A four-state model of the dipole moment μ_y of salicylaldehyde, bounded by hand

Salicylaldehyde, C₇H₆O₂, has the SMILES O=Cc1ccccc1O, whose order numbers its heavy atoms. It is held planar, with these (y, z) in Å: O1 (0.17, 3.03), C2 (0.90, 2.03), C3 (0.41, 0.66), C4 (1.32, −0.42), C5 (0.86, −1.73), C6 (−0.52, −1.97), C7 (−1.44, −0.93), C8 (−0.99, 0.40), O9 (−1.89, 1.39), H on O9 (−1.39, 2.25). The other hydrogens lie on the outer bisectors, with C–H = 1.09 Å. Take the Coulomb Hamiltonian Ĥ of 10 π electrons (54 more are frozen) in 8 orbitals: π₁² π₂² π₃² π₄² π₅² of Hartree–Fock (RHF) in 6-31G, and the lowest 3 of the 4 virtual π combinations closest to the STO-3G space. A is the dipole moment μ_y, Σqy over all charges q, about the centre of nuclear charge (in D).

Keep only the RHF determinant Φ and the normalized parts π₅² → π₇² of ĤΦ, π₅ → π₆ of AΦ and π₄ π₅ → π₆ π₇ of ĤΦ. In that order, rounding defines a finite model. With rows separated by semicolons, the energy above Φ's, in 0.01 Eh, is
H = [0, 7, 0, 6; 7, 65, 2, 1; 0, 2, 29, 1; 6, 1, 1, 68],
and A = 2.964 + 0.1B, with
B = [0, 0, 40, 0; 0, −13, 0, 0; 40, 0, −21, 40; 0, 0, 40, −22].
Enclose ⟨B⟩ in the lowest eigenvector ψ of H, whose eigenvalue is E₀. Bounds are rounded outwards.

The bounds on s² and 2sΔ, and the second proof's energy U, are rounded up before they are used. Widths and the percentage come from the printed numbers.

Without its first row and column, H has Gershgorin discs that start at 65 − 2 − 1 = 62, 29 − 2 − 1 = 26 and 68 − 1 − 1 = 66. By interlacing, its second eigenvalue is at least β = 26. The discs of B give −101 ≤ B ≤ 59. A trial vector with mean energy U and variance σ² is within an angle of ψ whose sine s obeys s² ≤ σ²/(σ² + (β − U)²). If B has mean b and variance Δ² in it, splitting ψ along and across it gives b − 2sΔ − s²(b + 101) ≤ ⟨B⟩ ≤ b + 2sΔ + s²(59 − b).

Φ itself has U = b = 0, σ² = 7² + 6² = 85 and Δ² = 40² = 1600. So s² ≤ 85/(85 + 26²) ≈ 0.112, 2sΔ ≤ 26.8, and ⟨B⟩ lies in [−39, 34].

First-order perturbation theory gives (1, −7/65, 0/29, −6/68), and 20 times that rounds to v = (20, −2, 0, −2). Then v·v = 408, Hv = (−26, 8, −6, −18) and Bv = (0, 26, 720, 44), so U = −500/408 ≈ −1.22549, σ² = 1100/408 − U² ≈ 1.1943, b = −140/408 ≈ −0.343 and Δ² = 521012/408 − b² ≈ 1277. So s² ≤ 1.1943/(1.1943 + 27.225²) ≈ 0.00161, 2sΔ ≤ 2.87, and ⟨B⟩ lies in [−3.4, 2.7].

Correcting each entry but the first by its residual over H_ii − U gives (20, −2 − 5.5/66.2, 6/30.2, −2 + 20.5/69.2), and 5 times that rounds to v = (100, −10, 1, −9). Then v·v = 10182, Hv = (−124, 43, 0, −21) and Bv = (40, 130, 3619, 238), so U = −12641/10182 ≈ −1.241505, σ² = 17666/10182 − U² ≈ 0.19369, b = 4177/10182 ≈ 0.410 and Δ² = 13172305/10182 − b² ≈ 1294. So s² ≤ 0.19369/(0.19369 + 27.242²) ≈ 0.000261, 2sΔ ≤ 1.17, and ⟨B⟩ lies in [−0.8, 1.6].

A second proof needs no gap. If H + λB − L is positive, its mean in ψ gives λ⟨B⟩ ≥ L − E₀ ≥ L − U, with U = −1.2415 from the last v. Each L is just under the lowest eigenvalue of H + λB, found numerically, at the best of 12 round λ of each sign. For λ = 0.01 and L = −1.2448 that matrix is [1.2448, 7, 0.4, 6; 7, 66.1148, 2, 1; 0.4, 2, 30.0348, 1.4; 6, 1, 1.4, 69.0248]. Eliminating from the last row up, exactly but shown rounded, leaves [0.72325, 6.91307, 0.2783; 6.91307, 66.10031, 1.97972; 0.2783, 1.97972, 30.0064], then [0.72067, 6.89471; 6.89471, 65.9697], and finally 0.72067 − 6.89471²/65.9697 ≈ 8×10⁻⁵. All pivots are positive, so ⟨B⟩ ≥ (−1.2448 + 1.2415)/0.01 = −0.33.

For λ = −0.01 and L = −1.2528 that matrix is [1.2528, 7, −0.4, 6; 7, 66.3828, 2, 1; −0.4, 2, 30.4628, 0.6; 6, 1, 0.6, 69.4728]. Eliminating from the last row up, exactly but shown rounded, leaves [0.73461, 6.91364, −0.45182; 6.91364, 66.36841, 1.99136; −0.45182, 1.99136, 30.45762], then [0.72791, 6.94318; 6.94318, 66.23821], and finally 0.72791 − 6.94318²/66.23821 ≈ 0.0001. All pivots are positive, so ⟨B⟩ ≤ (−1.2528 + 1.2415)/(−0.01) = 1.13.

The second proof's interval is 1.6 times narrower than the first proof's best. Together they put ⟨B⟩ in [−0.33, 1.13], and this model's ⟨A⟩ in [2.931, 3.077] D. Diagonalization (uncertified) gives E₀ = −1.2444, a second eigenvalue of 28.9 against β = 26, and ⟨B⟩ = 0.401, of whose size the width is 364%. With all ¹A′ states of these orbitals, ⟨A⟩ would be 2.89; the bounds cover neither the truncation nor the rounding.